Band minimum with Rashba spin–orbit coupling, in a hexagonal lattice with plane group p31m

A spin-½ particle in the infinite plane has H = p² + 0.6 p₁σy − 0.6 p₂σx + V, where p₁ and p₂ are the components of −i∇ along ∇x and across it (on the side of ∇y), and

V = 0.5 C₁ + 0.3 C₂ − 0.1 C₃
C₁ = cos x + cos y + cos(x − y)
C₂ = cos 2x + cos 2y + cos(2x − 2y)
C₃ = sin(3x − 2y) + sin(3x − y) − sin(2x − 3y) − sin(2x + y) − sin(x − 3y) − sin(x + 2y)

The coordinates are the phases bᵢ·r of the cell's reciprocal basis, so ∇² = ∂x² + ∂x∂y + ∂y², with energies in units of ħ²b₁²/2m. Reciprocal vectors G = (h, j) have integer entries, and |G|² = h² + hj + j². Bound its least energy E₁ over all Bloch vectors.

Bounds are rounded outwards (lower ones down, upper ones up), and squared distances are rounded up. Percentages come from the printed numbers.

Term by term V ≥ −(0.5×3 + 0.3×3 + 0.1×6) = −3, and subdividing the cell proves V ≥ v = −1.21. First bound E₀, the least energy of p² + V, whose eigenfunction is positive and so fully symmetric.

function | t = p² | mean square
f₁ = 1 | 0 | 1
f₂ = cos x + cos y + cos(x − y) | 1 | 3/2
f₃ = cos(2x − y) + cos(x − 2y) + cos(x + y) | 3 | 3/2
f₄ = sin(2x − y) − sin(x − 2y) − sin(x + y) | 3 | 3/2
f₅ = cos 2x + cos 2y + cos(2x − 2y) | 4 | 3/2
f₆ = cos(3x − 2y) + cos(3x − y) + cos(2x − 3y) + cos(2x + y) + cos(x − 3y) + cos(x + 2y) | 7 | 3
f₇ = sin(3x − 2y) + sin(3x − y) − sin(2x − 3y) − sin(2x + y) − sin(x − 3y) − sin(x + 2y) | 7 | 3
f₈ = cos 3x + cos 3y + cos(3x − 3y) | 9 | 3/2
f₉ = sin(4x − 2y) − sin(2x − 4y) − sin(2x + 2y) | 12 | 3/2
f₁₀ = sin(4x − 3y) + sin(4x − y) − sin(3x − 4y) − sin(3x + y) − sin(x − 4y) − sin(x + 3y) | 13 | 3

C₁f₁ = f₂
C₂f₁ = f₅
C₃f₁ = f₇
Vf₁ = 0.5 f₂ + 0.3 f₅ − 0.1 f₇
C₁f₂ = (3/2) f₁ + f₂ + f₃ + (1/2) f₅
C₂f₂ = (1/2) f₂ + f₃ + (1/2) f₆ + (1/2) f₈
C₃f₂ = f₄ + (1/2) f₇ + f₉ + (1/2) f₁₀
Vf₂ = 0.75 f₁ + 0.65 f₂ + 0.8 f₃ − 0.1 f₄ + 0.25 f₅ + 0.15 f₆ − 0.05 f₇ + 0.15 f₈ − 0.1 f₉ − 0.05 f₁₀

Orthogonal to f₁ and f₂, p² + V ≥ t + v ≥ 3 − 1.21 = 1.79. So E = −0.265 is a lower bound if the Schur complement of p² + V − E on f₁ and f₂ is nonnegative. Each other function lowers that by at most the product of its couplings over t + v − E, which leaves [[a, b], [b, c]], with
a = 0.265 − 0.135/3.055 − 0.03/6.055 ≥ 0.2158
c = 2.8725 − 0.975/2.055 − 0.09375/3.055 − 0.075/6.055 − 0.03375/8.055 − 0.015/11.055 − 0.0075/12.055 ≥ 2.3488
|b| = |0.75 − 0.1125/3.055 − 0.015/6.055| ≤ 0.7107
As a > 0 and ac ≥ b², E₀ ≥ −0.265. From above, f₁ + u f₂ has energy (1.5 u + 2.475 u²)/(1 + 1.5 u²), and u = −0.27 gives E₀ ≤ −0.202. More functions give −0.2477 ≤ E₀ ≤ −0.2476.

Without V the least energy is min [p² − 0.6 |p|] = −0.09, so E₁ ≥ −1.300. Multiplying the minimizing spinor plane wave by that eigenfunction gives E₁ ≤ E₀ − 0.09 ≤ −0.337. Completing squares, H = (p₁ + 0.3σy)² + (p₂ − 0.3σx)² − 0.18 + V. A gauge field, even a matrix one, can't bring the kinetic energy below that of the spinor's modulus, so this diamagnetic inequality gives E₁ ≥ E₀ − 0.18 ≥ −0.428. Or give a share s of p² to the spin terms and the rest to V, and add the two parts' least energies. These rows include the best of s = 0.1, 0.2, …, 0.9:

s | spin part ≥ | lattice part ≥ | E₁ ≥
0.3 | −0.300 | −0.309 | −0.609
0.5 | −0.180 | −0.374 | −0.554
0.7 | −0.129 | −0.489 | −0.618

V's symmetries, with the spin turned to match, and time reversal leave 1/12 of the zone, a triangle with corners Γ = (0, 0), M = (1/2, 0) and K = (1/3, 1/3). Keep 146 spinor waves, and use H ≥ p² − 0.6 |p| − 1.21 on the rest, with |p| ≥ |G| − max |k|, in a Schur complement at energy 0.4, to get a lower matrix. Cut the domain into cells, and let μ be the lower matrix's least eigenvalue at k, which is at most the lowest band there. For any point c, μ − |k − c|² is concave in k, so its least value at the corners bounds the whole cell. With rounded entries, eight triangles give E₁ ≥ −0.373:

corners | μ there | c | squared distance to c | least difference
Γ, (1/4, 0), (1/6, 1/6) | −0.293, −0.357, −0.362 | (0.2, 0.1) | 0.070, 0.008, 0.004 | −0.366
(1/6, 1/6), (1/3, 1/12), (1/4, 1/4) | −0.362, −0.359, −0.365 | (0.24, 0.19) | 0.008, 0.011, 0.005 | −0.370
(1/4, 0), M, (1/6, 1/6) | −0.357, −0.333, −0.362 | (0.28, 0.1) | 0.014, 0.037, 0.010 | −0.372
(1/4, 1/4), (1/3, 1/12), (1/3, 5/24) | −0.365, −0.359, −0.363 | (0.28, 0.19) | 0.003, 0.009, 0.005 | −0.368
(1/4, 1/4), (1/3, 5/24), K | −0.365, −0.363, −0.367 | (0.3, 0.3) | 0.008, 0.007, 0.004 | −0.373
(1/3, 1/12), (5/12, 1/6), (1/3, 5/24) | −0.359, −0.359, −0.363 | (0.34, 0.16) | 0.007, 0.007, 0.003 | −0.366
(1/3, 1/12), M, (5/12, 1/6) | −0.359, −0.333, −0.359 | (0.37, 0.12) | 0.005, 0.016, 0.007 | −0.366
(1/3, 5/24), (5/12, 1/6), K | −0.363, −0.359, −0.367 | (0.34, 0.28) | 0.006, 0.011, 0.003 | −0.370

Ritz's value at K gives E₁ ≤ −0.366064. The slack is the distance to the best upper bound, as a share of E₀ − E₁ ≈ 0.118. Now bisect the worst cell repeatedly, each half keeping its parent's bound if that is better. Here the corner values and distances aren't rounded.

method | E₁ ≥ | slack | time
diamagnetic | −0.428 | 52% | –
sharing, s = 0.5 | −0.554 | 159% | –
one triangle | −0.417 | 43% | 23 ms
eight triangles | −0.3706 | 3.8% | 0.3 s
30 triangles | −0.366119 | 0.047% | 0.98 s
120 triangles | −0.366073 | 0.0076% | 3.9 s

So −0.366073 ≤ E₁ ≤ −0.366064. At Γ the band is at least −0.293, so the minimum isn't there. The spin terms gain between 1.31 and 1.32 times what they do without V. At other couplings:

spin–orbit terms times | E₀ − E₁ | without V | a near-best k
0.5 | [0.027, 0.028] | 0.023 | (0.09, 0.09)
1 | [0.118, 0.119] | 0.090 | (0.33, 0.33)
1.5 | [0.296, 0.297] | 0.203 | (0.33, 0.33)